Bounds on ground-state correlations in the spinless t–V model on the sawtooth chain at n = 1/2

Spinless fermions move on an infinite one-dimensional lattice with sites A and B in each cell. Each cell's bonds, with the far end's cell offset in brackets, are of two types:
  α (base): A–A(1)
  β (teeth): A–B, B–A(1)
Coordination numbers are 4 for A, and 2 for B.

  H = Σ_bonds [−t T_ij + V q_i q_j],

with T_ij = c†_i c_j + h.c. and q_i = n_i − ½. Here t = 1 and V = 6. There are n = 1/2 fermions per site, or 1 per cell, and e is the ground-state energy per site. What can be proved about ⟨q(A0) q(A1)⟩ and ⟨q(A0)⟩ and about other local means, in any ground state averaged over the translations and point symmetries of H? Sites are named by position, so B1 is site B of cell 1.

Bounds and proved ranges are rounded outwards (lower ends down, upper ends up). Percentages and ratios come from the printed numbers.

The state's expectation values (moments) have the given density, and obey four more kinds of constraint. Minimizing and maximizing a mean over all symmetric moments that do so is a semidefinite program, whose dual certifies the range.

Positivity: ⟨O†O⟩ ≥ 0 for every O on one bond, and for all linear combinations of the following. Operators are taken from windows: those of radius 0 to 5, counted in bonds, around the site A0 hold 1, 5, 9, 13, 17 and 21 sites. The largest supplies c_i. That of radius 3 supplies n_i; c†_i c_j; c_i c_j; q_i c_j; q_i c_l. Here a pair i, j is a bond; l is two bonds from i. Adjoints are included. Positivity is also imposed for all O on the sites A0 B0 A1 B1 A2. These involve 747 moments and give e ≥ −1.44381.

Energy: a ground state lies below every trial state. Uncorrelated sites, filled at random, have energy 0. A Hartree–Fock state with about equal densities on equivalent sites gives e ≤ −1.40083. A matrix-product state of bond dimension 16 gives e ≤ −1.44114. So the moments' energy is held below −1.44114.

Stationarity: ⟨[H, O]⟩ = 0 for every number-conserving O. A search among O of low degree gave 19 independent equations with no new moments, raising the bound to −1.44350. An example follows.
O = c†_i c_j − h.c., with i = B1, j = A1, gives after merging equivalent terms
  −2⟨q(A1)⟩ + 2⟨q(B1)⟩ + ⟨T(A1,B1)⟩ − ⟨T(A1,A2)⟩ + ⟨T(A0,B1)⟩ + ⟨T(B0,B1)⟩ − 6⟨q(A0) T(A1,B1)⟩ − 6⟨q(B0) T(A1,B1)⟩ = 0.
From the best trial state's unrounded means these terms are about 0.24896, 0.24896, 0.57536, −0.28886, −0.11793, −0.27832, 0.51546 and −0.90360, with sum 0.00003. Without stationarity, the moments found at the lowest and highest ⟨q(A0) q(A1)⟩ make it −0.14 and 0.13.

Stability: the state is a ground state of H − μN for some chemical potential μ, so ⟨O†[H − μN, O]⟩ ≥ 0. This is imposed for linear combinations of one-site operators from the window of radius 3. Since μ is unknown, they have to conserve N. For Hermitian O it is the sum rule ⟨[O, [H, O]]⟩ ≥ 0:
  O = q(A0) gives 2⟨T(A0,B0)⟩ + 2⟨T(A0,A1)⟩ ≥ 0.

The table has the proved ranges as constraints are added, and then as some are weakened again.
constraints | ⟨q(A0) q(A1)⟩ | ⟨q(A0)⟩ | seconds
single bonds and energy | −0.2500 to 0.2500 | −0.4431 to 0.4431 | <0.1
positivity and energy | −0.0379 to −0.0022 | −0.1547 to −0.0834 | 5
+ stationarity | −0.0280 to −0.0106 | −0.1374 to −0.0986 | 5
+ stability | −0.0280 to −0.0106 | −0.1374 to −0.0986 | 5
all four, with the mean-field ceiling −1.40083 | −0.0617 to 0.0135 | −0.1760 to −0.0054 | 5
no energy ceiling | −0.2473 to 0.2500 | −0.3271 to 0.3208 | 4
no energy ceiling and no stability | −0.2473 to 0.2500 | −0.3411 to 0.3214 | 4
For ⟨q(A0) q(A1)⟩, stationarity narrows the range by 51%. With no ceiling it is 29 times as wide. For ⟨q(A0)⟩, stationarity narrows the range by 46%. With no ceiling it is 17 times as wide.

With all constraints, the proved ranges are these, beside uncertified values.
mean | bonds apart | proved range | best trial state | mean field
⟨q(A0)⟩ | 0 | −0.1374 to −0.0986 | −0.1245 | −0.1700
⟨q(B0)⟩ | 0 | 0.098 to 0.138 | 0.124 | 0.170
⟨T(A0,B0)⟩ | 1 | 0.557 to 0.585 | 0.575 | 0.590
⟨T(A0,A1)⟩ | 1 | 0.267 to 0.312 | 0.289 | 0.284
⟨T(A0,B1)⟩ | 2 | −0.145 to −0.094 | −0.118 | −0.107
⟨T(B0,B1)⟩ | 2 | −0.302 to −0.234 | −0.278 | −0.284
⟨T(A0,A2)⟩ | 2 | −0.096 to −0.031 | −0.060 | −0.044
⟨T(A0,B2)⟩ | 3 | −0.017 to 0.059 | 0.020 | 0.012
⟨q(A0) q(A1)⟩ | 1 | −0.0280 to −0.0106 | −0.0176 | 0.0087
⟨q(A0) q(B0)⟩ | 1 | −0.1150 to −0.1073 | −0.1114 | −0.1158
⟨q(A0) q(A2)⟩ | 2 | −0.007 to 0.040 | 0.018 | 0.028
⟨q(A0) q(B1)⟩ | 2 | −0.016 to 0.013 | −0.005 | −0.032
⟨q(B0) q(B1)⟩ | 2 | −0.010 to 0.018 | 0.005 | 0.009
⟨q(A0) q(A3)⟩ | 3 | −0.035 to 0.063 | 0.015 | 0.029
⟨q(B0) q(B2)⟩ | 3 | −0.054 to 0.047 | −0.002 | 0.028
⟨q(A0) q(B2)⟩ | 3 | −0.059 to 0.030 | −0.016 | −0.029

The ranges prove, for instance, ⟨q(B0)⟩ > ⟨q(A0)⟩, ⟨T(A0,B0)⟩ > ⟨T(A0,A1)⟩ and ⟨q(A0) q(A1)⟩ > ⟨q(A0) q(B0)⟩. They exclude the mean-field value of ⟨q(A0)⟩, ⟨q(B0)⟩, ⟨T(A0,B0)⟩, ⟨q(A0) q(A1)⟩, ⟨q(A0) q(B0)⟩ and ⟨q(A0) q(B1)⟩. The energy itself is known to 0.16% of the 1.44114 gained over the uncorrelated sites: −1.44350 ≤ e ≤ −1.44114.